Particular solutions in a convex quadrilateral

The vertices are A(0, 0), B(5, 0), C(3, 2) and D(1, 2), anticlockwise. Enclose the lowest eigenvalues of the continuum −∇² with hard walls.

Bounds are rounded outwards (lower ones down, upper ones up), and the relative error ε is rounded up.

In polar coordinates about a corner, with θ = 0 on the next side and continuous across the polygon, write [ν] = J_ν(1.86r) sin νθ. If ν is a multiple of 180°/angle, this vanishes on both adjacent sides. The sum u of the terms below solves −∇²u = 1.86²u exactly, and is fitted to be small on the walls. Every fit starts from an accurate finite-element estimate of the level.

corner | angle | terms | r, θ at (2.2, 1) | value there
A | 63.43° | 2.18[2.838] − 4.61[5.675] | 2.417, 24.4° | 0.505
B | 45° | −4.66[4] − 5.69[8] | 2.973, 25.3° | −1.731
C | 135° | 1.62[4/3] − 1.04[8/3] − 4.04[4] − 0.7[16/3] − 4.15[20/3] | 1.281, 51.3° | 0.740
D | 116.57° | 2.12[1.544] − 2.53[3.088] + 5.72[4.633] + 0.54[6.177] − 4.52[7.721] | 1.562, 76.8° | 1.485

side | u at its midpoint, corner by corner | proved bound on its size along the side
AB | 1.2277 − 1.2303 = −0.0026 | 0.011
BC | −1.9558 + 1.9485 = −0.0073 | 0.013
CD | 1.3594 − 1.3497 = 0.0097 | 0.015
DA | 2.3272 − 2.3298 = −0.0026 | 0.0071

On the disc of radius 1 about (2.2, 1), the angular mean of u is 0.999 J₀(1.86r), whose square integrates to 0.999²π×1²(J₀² + J₁²), with J₀ = 0.305 and J₁ = 0.582 at the rim. So ‖u‖ ≥ 1.16. Then ε = (wall maximum)√area/‖u‖ ≤ 0.015√7/1.16 ≤ 0.035, and Moler–Payne puts a level between 1.86²/(1 ± ε), in [3.34, 3.59]. It is λ₁, since finite elements prove λ₂ ≥ 6.19. Longer sums, with the wavenumber refitted, give:

terms | relative error ε | lower | upper | time
16 | 0.028 | 3.37 | 3.57 | 70 ms
24 | 0.0016 | 3.465 | 3.478 | 0.1 s
32 | 8.0×10⁻⁵ | 3.47124 | 3.47180 | 0.2 s
40 | 8.3×10⁻⁶ | 3.471490 | 3.471549 | 0.2 s
48 | 1.3×10⁻⁶ | 3.4715147 | 3.4715238 | 0.2 s

With one corner left out and all 32 terms placed at the others, ε is 0.023 without C (ν = 4/3), 0.011 without D (ν = 1.544), 0.00012 without B (ν = 4) and 8.3×10⁻⁵ without A (ν = 2.838).

Higher levels are enclosed in the same way, and numbered by finite-element bounds on their neighbours.

level | the one before ≤ | the next ≥ | ε, 48 terms | enclosure
2 | 3.48 | 9.68 | 2.8×10⁻⁶ | 6.248629 to 6.248665
3 | 6.25 | 11.3 | 1.3×10⁻⁶ | 9.804648 to 9.804674
4 | 9.81 | 13.1 | 3.0×10⁻⁶ | 11.473787 to 11.473857